Weighted clusters for the spin-1/2 Heisenberg model in a field on a modulated dice lattice, J = (1, 0.6, 0.5, 0.6), h = 0.8

Spins 1/2 sit on an infinite dice lattice with a periodic pattern of couplings. Its 2D cell has six sites (A1, A2, B1, B2, C1, C2), and B1(1,0) is B1 shifted by (1,0) cells. Each cell's twelve bonds form four symmetry classes:
class 1, J₁ = 1: A1–B2, A2–B1 (making dimers)
class 2, J₂ = 0.6: A1–B1, A1–B1(1,0), A2–B2, A2–B2(−1,0) (making chains)
class 3, J₃ = 0.5: A1–C2, A1–C2(1,0), A2–C1, A2–C1(−1,0) (making chains)
class 4, J₄ = 0.6: A1–C1(0,1), A2–C2(0,−1) (making dimers)
H = Σ J Sᵢ·Sⱼ − h Σ Sᶻᵢ counts each bond once, with h = 0.8 and ħ = 1. Bound the ground-state energy per site, e.

Bounds are rounded outwards (lower ones down, upper ones up), and the levels in the term-by-term sum down. Unless stated otherwise, gaps and percentages come from the printed numbers.

Let c₁, c₂, c₃, c₄ be the means of ⟨S·S⟩ over each class and m(A), m(B), m(C) those of ⟨Sᶻ⟩ over each letter's sites. Then e = (1/3)c₁ + 0.4 c₂ + (1/3)c₃ + 0.2 c₄ − (4/15)m(A) − (4/15)m(B) − (4/15)m(C). Let each bond take the field (4/19)|J| from an A site, (4/11)|J| from a B site and 0.5 |J| from a C site. One bond splits by its total Sᶻ, with levels −0.25 ± √(0.5² + (16/209)²), −31/836, 449/836 in class 1; −0.15 ± √(0.3² + (48/1045)²), −93/4180, 1347/4180 in class 2; −0.125 ± √(0.25² + (11/152)²), −1/19, 23/76 in class 3; −0.15 ± √(0.3² + (33/380)²), −6/95, 69/190 in class 4. Term by term, e ≥ −(1/3) × 0.7559 − (2/3) × 0.4535 − (2/3) × 0.3853 − (1/3) × 0.4624 = −0.9653.

Any state bounds e from above. These repeat a unit along the given cell vectors, perhaps with commuting or disjoint gates on top, so that interval arithmetic can evaluate them on the infinite lattice.
optimized unit | repeated by | e ≤
six unentangled spins | (1,0) (0,1) | −0.45 + 10⁻⁶
six spins with 12 commuting gates exp(−iθSᶻSᶻ), one a bond, in local axes | (1,0) (0,1) | −0.5339
one 12-site cluster | (2,0) (0,1) | −0.5245
two 12-site clusters joined by six 4-site gates | (2,0) (1,−2) | −0.5407

For Anderson's cluster bound, spread one cell's total couplings, 2 for c₁, 2.4 for c₂, 2 for c₃, 1.2 for c₄, −1.6 for m(A), −1.6 for m(B) and −1.6 for m(C), over the matching terms in a cluster, to make an operator W. Averaged over its symmetry copies, ⟨W⟩ = 6e in the ground state, so e ≥ λ/6 for its lowest eigenvalue λ. The weights can be tuned, and other terms added with weights that cancel over equivalent places, since neither changes that average. These are five of 38 clusters tried with tuned weights, each the best trade-off of bound and simplicity in its size range, except IV, picked as a weaker contrast:
I, B1 with its three neighbours and four further sites: B1, A2, A1, A1(−1,0), C2, A2(0,1), B2, B2(−1,0)
II, a class-2 bond with six of its seven neighbours and two further sites: A1, B1, B2, A2, C2, A1(−1,0), B1(1,0), C1(0,1), B2(−1,0), A2(0,1)
III, a class-2 bond with its seven neighbours and three further sites: A1, B1, B2, A2, C2, A1(−1,0), B1(1,0), C1(0,1), C2(1,0), B2(−1,0), A2(1,0), A2(0,1)
IV, a square with six of its ten neighbours and two further sites: A1, B1, A1(−1,0), C2, A2, A2(0,1), B2, B2(−1,0), C1(0,1), C1(−1,1), A2(1,0), A2(−1,0)
V, A1 with its six neighbours and seven further sites: A1, B2, C1(0,1), B1, B1(1,0), A2, A2(1,0), C1, C2, C2(1,0), A1(1,0), A1(−1,0), A2(0,1), A2(1,1)

The table has certified lower bounds on e, with the number of free weights in brackets. The gap is from a row's best bound to the best trial state's energy, relative to that energy's magnitude, 0.5407.
cluster | sites | bonds by class | equal weights | tuned weights | added pair terms | added three-site terms | gap | seconds
I | 8 | 3+4+2+1 | −0.5916 | −0.5817 (5) | −0.5817 (9) | −0.5816 (17) | 7.6% | 0.6
II | 10 | 3+5+3+2 | −0.5998 | −0.5669 (16) | −0.5637 (54) | not run | 4.3% | 2
III | 12 | 4+6+4+2 | −0.5934 | −0.5566 (21) | −0.5530 (89) | not run | 2.3% | 23
IV | 12 | 3+6+4+3 | −0.6014 | −0.5653 (10) | −0.5621 (28) | −0.5617 (85) | 3.9% | 13
V | 14 | 3+6+8+3 | −0.5767 | −0.5531 (13) | −0.5496 (47) | not run | 1.6% | 26
On V, tuned weights close 66% of the gap from −0.5767 and added pair terms 9.7%.

Number the sites of IV from 1 to 12. Each row's terms share its weight evenly.
for | terms | equal weight | mean in a ground state of that W | tuned weight
c₁ | 1–7, 3–8 | 4/3 | −0.501 | 1.55
c₁ | 2–5 | 2/3 | −0.486 | 0.45
c₂ | 1–2, 2–3 | 0.8 | −0.278 | 1.03
c₂ | 5–7, 5–8 | 0.8 | −0.330 | 0.71
c₂ | 7–11, 8–12 | 0.8 | 0.105 | 0.66
c₃ | 1–4, 3–4 | 1 | −0.311 | 1.97
c₃ | 6–9, 6–10 | 1 | −0.424 | 0.03
c₄ | 1–9, 3–10 | 0.8 | −0.273 | 0.5
c₄ | 4–6 | 0.4 | −0.329 | 0.7
m(A) | 1, 3 | −8/15 | −0.290 | −0.74
m(A) | 5 | −4/15 | −0.275 | −0.32
m(A) | 6 | −4/15 | −0.340 | −0.31
m(A) | 11, 12 | −8/15 | 0.483 | −0.23
m(B) | 2 | −8/15 | 0.338 | −0.49
m(B) | 7, 8 | −16/15 | 0.326 | −1.11
m(C) | 4 | −8/15 | 0.405 | −1.56
m(C) | 9, 10 | −16/15 | 0.416 | −0.04
Equal weights let m(A) be −0.340 on site 6 but 0.483 on the equivalent site 11. Tuning gives these two terms the weights −0.31 and −0.12, and both means become −0.324 in a mixture of the tuned W's lowest states. For total Sᶻ = −2, −1, 0, 1, 2, W's lowest levels are −3.1115, −3.2663, −3.3916, −3.3912, −3.3609, and no other sector goes below the least of them. With these rounded weights, interval Cholesky factorization proves W ≥ −3.3917, so e ≥ −0.5653.

That optimum still tells apart operators that the lattice makes equivalent. Added terms equalize the sets (a), (b) and (c) in turn, each the best of up to four tried, using three of the 18 further free weights.
set | added terms | mean just before its turn | weight
(a) | SˣSˣ + SʸSʸ on 1–5, 3–5 | 0.100 | 0.907
(a) | SˣSˣ + SʸSʸ on 1–11, 3–12 | 0.085 | −0.907
(b) | Sᶻ₁Sᶻ₅, Sᶻ₃Sᶻ₅ | 0.123 | 0.936
(b) | Sᶻ₁Sᶻ₁₁, Sᶻ₃Sᶻ₁₂ | 0.109 | −0.936
(c) | SˣSˣ + SʸSʸ on 5–9, 5–10 | −0.057 | 0.115
(c) | SˣSˣ + SʸSʸ on 9–11, 10–12 | −0.163 | −0.115
The 17 earlier weights are now 1.316, 0.684, 1.513, 0.558, 0.329, 1.937, 0.063, 0.534, 0.666, −0.756, −0.25, −0.291, −0.303, −0.823, −0.777, −1.541, −0.059. With this rounding, W ≥ −3.3754, so e ≥ −0.5626, a gain of 0.0027. With unrounded weights, the three steps bring 16%, 36% and 48% of the gain. The table's −0.5621 comes from a separate certificate, with all 28 free weights tuned to seven decimals.

The best lower bound is the table's entry for V with added pair terms, whose certificate isn't printed. So −0.5496 ≤ e ≤ −0.5407, which is 0.0907 to 0.0996 below the unentangled state's −0.45. Diagonalizing 12 sites with periods (2,0) (0,1) gives an uncertified −0.5562, which the lower bound rules out for the infinite lattice.
uncertified mean | optimum of cluster V | best trial state | difference × coefficient in e
c₁ | −0.4289 | −0.4312 | −0.0008
c₂ | −0.2883 | −0.2853 | 0.0012
c₃ | −0.2861 | −0.2613 | 0.0083
c₄ | −0.3162 | −0.3121 | 0.0008
m(A) | −0.3318 | −0.3768 | 0.0120
m(B) | 0.3898 | 0.4119 | −0.0059
m(C) | 0.4394 | 0.4649 | −0.0068
The last column adds up to 0.0088, which differs from cluster V's gap of 0.0089 owing to rounding.

Retuning cluster III, without added terms, at other values of h gives these bounds, beside some of its uncertified means:
h | e ≥ | m(A) | m(B) | m(C)
0.2 | −0.4582 | −0.29 | 0.36 | 0.41
0.4 | −0.4904 | −0.30 | 0.37 | 0.42
0.6 | −0.5234 | −0.31 | 0.38 | 0.43
1 | −0.5902 | −0.30 | 0.38 | 0.43
1.2 | −0.6243 | −0.28 | 0.37 | 0.42
1.6 | −0.7027 | −0.14 | 0.36 | 0.42
Used as a trial state at another h, the original ground state has energy e + (−(1/3)m(A) − (1/3)m(B) − (1/3)m(C))(h − 0.8), which can't be below that row's bound. Since e ≤ −0.5407, h = 1.6 gives (1/3)m(A) + (1/3)m(B) + (1/3)m(C) ≤ (−0.7027 + 0.5407)/(−0.8) ≤ 0.203 and h = 0.2 gives (1/3)m(A) + (1/3)m(B) + (1/3)m(C) ≥ (−0.4582 + 0.5407)/0.6 ≥ 0.137.